Contact forces on a line: energy bounds for AAB, ABB and AABB with masses 1 : 2

Particles on a continuous line, at zero total momentum, have H = Σpᵢ²/2mᵢ − Σgᵢⱼ δ(xᵢ − xⱼ), with ħ = 1, masses m_A = 1 and m_B = 2, and couplings g_AA = −1, g_AB = 1 and g_BB = 1. Like particles are bosons. Bound the bottom E of the spectrum of AAB, ABB and AABB, and test its stability.

Bounds given as decimals are rounded outwards (lower ones down, upper ones up), and decimal values of ε down. Percentages come from the printed numbers.

Pairs. If the kinetic energy is shared out as Σaᵢⱼpᵢⱼ², with pᵢⱼ conjugate to xᵢ − xⱼ, each attractive pair contributes at least −g²/4a. With μ the reduced mass, the naive a = 1/[2μ(N − 1)], for N particles, drops the pairs' overall motion, and Hall and Post's a = (mᵢ + mⱼ)/(2μΣm) does not. Their optimized version also mixes spectators' momenta into each pᵢⱼ (particles are numbered alphabetically). Percentages are gaps to the best upper bound, relative to its size.
For AAB, the attractive pairs AB get a = 3/8 and E ≥ 2 × (−2/3) = −4/3 (217%), or a = 9/16 and E ≥ 2 × (−4/9) = −8/9 (111%). With p₁₃ = (p₁ − p₃)/2 − (21/64)p₂, the shares can be a = 0.72817, rounded down, and E ≥ −0.6867 (63%).
For ABB, the attractive pairs AB and BB get a = (3/8, 1/4) and E ≥ 2 × (−2/3) − 1 = −7/3 (51%), or a = (9/20, 2/5) and E ≥ 2 × (−5/9) − 5/8 = −125/72 (12%). With p₁₂ = (p₁ − p₂)/2 − (1/7)p₃ and p₂₃ = (p₂ − p₃)/2, the shares can be a = (0.4631, 0.3818), rounded down, and E ≥ −1.735 (12%).
For AABB, the attractive pairs AB and BB get a = (1/4, 1/6) and E ≥ 4 × (−1) − 3/2 = −11/2 (157%), or a = (3/8, 1/3) and E ≥ 4 × (−2/3) − 3/4 = −41/12 (60%). With p₁₃ = (p₁ − p₃)/2 − (29/111)p₂ − (43/222)p₄ and p₃₄ = (p₃ − p₄)/2, the shares can be a = (0.4313, 0.3381), rounded down, and E ≥ −3.058 (43%).

Orderings. Cut space into the orderings of the particles, and split each contact's g into shares y and y′ for the two orderings that meet there. In one ordering, give the particles numbers u that step up by y from left to right. Completing the squares |∂ᵢΨ + 2mᵢuᵢΨ|², with Σmu shifted to 0, absorbs those shares and leaves the energy ε = −2[Σmu² − (Σmu)²/Σm], so E ≥ min ε. One choice is y = g/2. Another is Barta's, 2mᵢuᵢ = −∂ᵢ ln ψ for ψ = exp(−Σκᵢⱼ|xᵢ − xⱼ|) with κ = μg, and then ε is ψ's local energy. Mirror images are counted together.
For AAB, κ = −1/2 (AA) and 2/3 (AB).
ordering | ε for y = g/2 | 2mu from ψ | its ε
AAB | −3/8 | −1/6, −7/6, 4/3 | −41/36
ABA | −1 | −1/6, 0, 1/6 | −1/36
Halving is limited by ABA, where u = (0, 1/2, 1) and E ≥ −2[3/2 − 2²/4] = −1 (138%). Barta's choice is limited by AAB, and gives E ≥ −41/36 (171%).
For ABB, κ = 2/3 (AB) and 1 (BB).
ordering | ε for y = g/2 | 2mu from ψ | its ε
ABB | −7/5 | −4/3, −1/3, 5/3 | −29/18
BAB | −2 | −5/3, 0, 5/3 | −25/18
Halving is limited by BAB, where u = (0, 1/2, 1) and E ≥ −2[9/4 − (5/2)²/5] = −2 (29%). Barta's choice is limited by ABB, and gives E ≥ −29/18 (4.0%).
For AABB, κ = −1/2 (AA), 2/3 (AB) and 1 (BB).
ordering | ε for y = g/2 | 2mu from ψ | its ε
AABB | −17/12 | −5/6, −11/6, 1/3, 7/3 | −41/12
ABAB | −11/3 | −5/6, −1, −1/2, 7/3 | −25/12
ABBA | −11/4 | −5/6, −1, 1, 5/6 | −43/36
BAAB | −3/4 | −7/3, 1/2, −1/2, 7/3 | −107/36
Halving is limited by ABAB, where u = (0, 1/2, 1, 3/2) and E ≥ −2[6 − 5²/6] = −11/3 (71%). Barta's choice is limited by AABB, and gives E ≥ −41/12 (60%).

Best shares. Maximizing min ε, with y + y′ ≥ g at each contact, is a convex problem, whose solution is rounded here. The last column compares its multipliers with the orderings' probabilities in the best one-term trial state, each rounded so that they add up to 1. For AAB:
ordering | y | ε | probability
AAB | −0.42, 0.63 | −0.5292 | 0.634 / 0.417
ABA | 0.37, 0.37 | −0.5476 | 0.366 / 0.583
So E ≥ −0.5476, and with six decimals in y, E ≥ −0.5359 (27%, 0.06 s).
For ABB:
ordering | y | ε | probability
ABB | 0.56, 0.5 | −1.550 | 0.731 / 0.723
BAB | 0.44, 0.44 | −1.549 | 0.269 / 0.277
So E ≥ −1.550, and with six decimals in y, E ≥ −1.54951 (0.061%, <0.01 s).
For AABB:
ordering | y | ε | probability
AABB | −0.5, 0.74, 0.5 | −2.211 | 0.345 / 0.264
ABAB | 0.255, 0.26, 0.596 | −2.214 | 0.306 / 0.316
ABBA | 0.404, 0.5, 0.404 | −2.211 | 0.266 / 0.348
BAAB | 0.745, −0.5, 0.745 | −2.211 | 0.083 / 0.072
So E ≥ −2.214, and with six decimals in y, E ≥ −2.212 (3.5%, 0.02 s).

Upper bounds. The state exp(−Σ c × gap between neighbours) is continuous if each rate c depends only on the two groups that the gap separates, and an ordering then has weight Π1/c, as does its mirror image.
For AAB, ψ has c = 1/6 (A|AB) and 4/3 (B|AA), and the weighted mean of its ε gives E ≤ −1/4. Rates (0.43, 1.2) give −0.4020, and a sum of six such terms gives −0.4205 (0.4 s).
For ABB, ψ has c = 4/3 (A|BB) and 5/3 (B|AB), and the weighted mean of its ε gives E ≤ −65/42. Rates (1.3, 1.7) give −1.54808, and a sum of six such terms gives −1.54856 (0.05 s).
For AABB, ψ has c = 5/6 (A|ABB), 7/3 (B|AAB), 8/3 (AA|BB) and 11/6 (AB|AB), and the weighted mean of its ε gives E ≤ −2.031. Rates (1, 2.2, 2.4, 2) give −2.121, and a sum of six such terms gives −2.138 (1.3 s).

Result. The same method bounds the fragments, whose energies are the break-up thresholds. For AAB, −0.5359 ≤ E ≤ −0.4205. The thresholds obey E(AB) ≥ −1/3 and E(AA) ≥ 0, so AAB is stable by at least 0.087. For ABB, −1.54951 ≤ E ≤ −1.54856. The thresholds obey E(BB) ≥ −1/2 and E(AB) ≥ −1/3, so ABB is stable by at least 1.0. For AABB, −2.212 ≤ E ≤ −2.138. The thresholds obey E(ABB) ≥ −1.550, E(AB) + E(AB) ≥ −0.667, E(AAB) ≥ −0.536 and E(BB) + E(AA) ≥ −0.500, so AABB is stable by at least 0.58.